Ground-state bootstrap of an anharmonic well in a magnetic field

A spinless particle of unit mass and charge moves in ℝ², with ħ = 1, in a uniform field B = 2 across the plane. H = ½(p − A)² + V, with A = ½B(−y, x) and
  V = −0.5(x² + y²) − 0.5(x² + y²)² − 0.5x²y² + 0.1(x² + y²)³ − 0.5x.
Bound the ground energy E₀ on both sides.

Bounds, including those on V and trial energies, are rounded outwards (lower ones down, upper ones up). Widths, growth factors and percentages come from the printed numbers, and keep two significant digits.

Expanded,
  H = 0.5p_x² + 0.5p_y² − xp_y + yp_x + 0.1x⁶ + 0.3x⁴y² + 0.3x²y⁴ + 0.1y⁶ − 0.5x⁴ − 1.5x²y² − 0.5y⁴ − 0.5x.
Means are averaged over the symmetry y → −y with complex conjugation. The equations of motion are
  i[H, x] = p_x + y
  i[H, y] = p_y − x
  i[H, p_x] = p_y − 0.6x⁵ − 1.2x³y² − 0.6xy⁴ + 2x³ + 3xy² + 0.5
  i[H, p_y] = −p_x − 0.6x⁴y − 1.2x²y³ − 0.6y⁵ + 3x²y + 2y³
and stationarity gives
  O = y: ⟨p_y⟩ − ⟨x⟩ = 0
  O = p_x: ⟨p_y⟩ − 0.6⟨x⁵⟩ − 1.2⟨x³y²⟩ − 0.6⟨xy⁴⟩ + 2⟨x³⟩ + 3⟨xy²⟩ + 0.5 = 0
  O = xy: ⟨xp_y⟩ + ⟨yp_x⟩ − ⟨x²⟩ + ⟨y²⟩ = 0
  O = xp_x: ⟨p_x²⟩ + ⟨xp_y⟩ + ⟨yp_x⟩ − 0.6⟨x⁶⟩ − 1.2⟨x⁴y²⟩ − 0.6⟨x²y⁴⟩ + 2⟨x⁴⟩ + 3⟨x²y²⟩ + 0.5⟨x⟩ = 0
  O = yp_y: ⟨p_y²⟩ − ⟨xp_y⟩ − ⟨yp_x⟩ − 0.6⟨x⁴y²⟩ − 1.2⟨x²y⁴⟩ − 0.6⟨y⁶⟩ + 3⟨x²y²⟩ + 2⟨y⁴⟩ = 0
No operator lowers the ground energy, so ⟨O†[H, O]⟩ ≥ 0:
  O = x − iy: −⟨xp_y⟩ + ⟨yp_x⟩ + ⟨x²⟩ + ⟨y²⟩ + 1 ≥ 0
  O = p_x + ip_y: −⟨p_x²⟩ − ⟨p_y²⟩ + 0.6⟨x⁵p_y⟩ − 0.6⟨x⁴yp_x⟩ + 1.2⟨x³y²p_y⟩ − 1.2⟨x²y³p_x⟩ + 0.6⟨xy⁴p_y⟩ − 0.6⟨y⁵p_x⟩ − 2⟨x³p_y⟩ + 3⟨x²yp_x⟩ − 3⟨xy²p_y⟩ + 2⟨y³p_x⟩ − 0.5⟨p_y⟩ + 1.8⟨x⁴⟩ + 3.6⟨x²y²⟩ + 1.8⟨y⁴⟩ − 4.5⟨x²⟩ − 4.5⟨y²⟩ ≥ 0
  O = p_x − ip_y: ⟨p_x²⟩ + ⟨p_y²⟩ − 0.6⟨x⁵p_y⟩ + 0.6⟨x⁴yp_x⟩ − 1.2⟨x³y²p_y⟩ + 1.2⟨x²y³p_x⟩ − 0.6⟨xy⁴p_y⟩ + 0.6⟨y⁵p_x⟩ + 2⟨x³p_y⟩ − 3⟨x²yp_x⟩ + 3⟨xy²p_y⟩ − 2⟨y³p_x⟩ + 0.5⟨p_y⟩ + 1.8⟨x⁴⟩ + 3.6⟨x²y²⟩ + 1.8⟨y⁴⟩ − 4.5⟨x²⟩ − 4.5⟨y²⟩ ≥ 0
  O = p_x − ix: −⟨p_x²⟩ + ⟨xp_y⟩ − ⟨yp_x⟩ − 0.6⟨x⁶⟩ − 1.2⟨x⁴y²⟩ − 0.6⟨x²y⁴⟩ + 3.5⟨x⁴⟩ + 4.8⟨x²y²⟩ + 0.3⟨y⁴⟩ − 3⟨x²⟩ − 1.5⟨y²⟩ + 0.5⟨x⟩ + 0.5 ≥ 0
  O = p_y − iy: −⟨p_y²⟩ + ⟨xp_y⟩ − ⟨yp_x⟩ − 0.6⟨x⁴y²⟩ − 1.2⟨x²y⁴⟩ − 0.6⟨y⁶⟩ + 0.3⟨x⁴⟩ + 4.8⟨x²y²⟩ + 3.5⟨y⁴⟩ − 1.5⟨x²⟩ − 3⟨y²⟩ + 0.5 ≥ 0
Products of x and p are Weyl-ordered.

The lowest Landau level and V ≥ −6.563, which a sum of squares proves, give E₀ ≥ −5.563.

By themselves, squares O†O with O above weight 3 add nothing, since their leading terms can't cancel. They count in the rows that impose both ⟨O†O⟩ ≥ 0 and ⟨O†[H, O]⟩ ≥ 0. The weights are 1 for x and y and 3 for each momentum. The table has the least and greatest ⟨H⟩ that the constraints allow, for all O up to a weight, from exactly checked semidefinite duals. The width between them is relative to E₀ − min V ≈ 3.43.

constraints | free moments | lower | upper | width | seconds
squares only | 27 | −3.67 | none | — | 0.02
both, weight 3 | 27 | −3.67 | 0.25 | 1.1 | 0.04
both, weight 4 | 48 | −3.25 | −0.23 | 0.88 | 0.1
both, weight 5 | 76 | −3.163 | −1.29 | 0.55 | 0.6
both, weight 6 | 106 | −3.13426 | −1.76 | 0.40 | 3
both, weight 7 | 148 | −3.133948 | −3.01 | 0.036 | 12
both, weight 8 | 202 | −3.13393814 | −3.1309 | 8.9×10⁻⁴ | 67

A trial state with 46 oscillator states a mode gives E₀ ≤ −3.13393790. With constraints left out at weight 6, each bound's distance from the opposite end of the best interval, [−3.13393814, −3.13393790], grows by the factor in brackets:

restriction | lower | upper
momenta appear in no product | −3.26 (×390) | −0.07 (×2.2)
no product of two momenta | −3.1358 (×5.8) | −1.64 (×1.1)
no O above weight 3 mixes variables | −3.195 (×190) | −0.59 (×1.9)
⟨O†[H, O]⟩ ≥ 0 only to weight 5, stationarity kept | −3.13441 (×1.5) | −1.68 (×1.1)
⟨O†O⟩ only to weight 5 | −3.1430 (×28) | −1.46 (×1.2)

With ⟨H⟩ at most the trial state's energy, the constraints bound other means, beside uncertified values.

mean of | certified at weight 6 | an optimum with squares only
L = xp_y − yp_x | [3.4709, 3.4769] | 3.78
x² + y² | [3.8641, 3.8676] | 4.19
x | [1.4531, 1.4576] | 0.74
x² − y² | [0.736, 0.755] | 0.22
(x² + y²)² | [16.562, 16.589] | 18.08

The trial states (x + iy)ᵐ exp(−(x² + y²)/4v) have energies
  m = 0: 0.25/v − 4.5v² + 4.8v³ ≤ −0.203 at v = 0.68
  m = 1: 0.5/v − 1 − 13.5v² + 19.2v³ ≤ −0.990 at v = 0.53
  m = 2: 0.75/v − 2 − 27v² + 48v³ ≤ −1.433 at v = 0.44
  m = 3: 1/v − 3 − 45v² + 96v³ ≤ −1.598 at v = 0.38
  m = 4: 1.25/v − 4 − 67.5v² + 168v³ ≤ −1.525 at v = 0.33
At B = 0, weight 6 and a trial state put the ground energy in [−3.35165, −3.35135], so the diamagnetic shift is in [0.217411, 0.217713]. Keeping the zero-field state adds B²⟨x² + y²⟩/8 ≈ 1.89, which is 770% above the shift's upper bound. In other fields, at weight 6:

B | E₀ | ⟨xp_y − yp_x⟩
1 | [−3.3, −2.1] | [1.19, 1.81]
3 | [−3.0, −1.4] | [4.3, 5.5]
4 | [−2.7, −1.0] | [6.0, 7.5]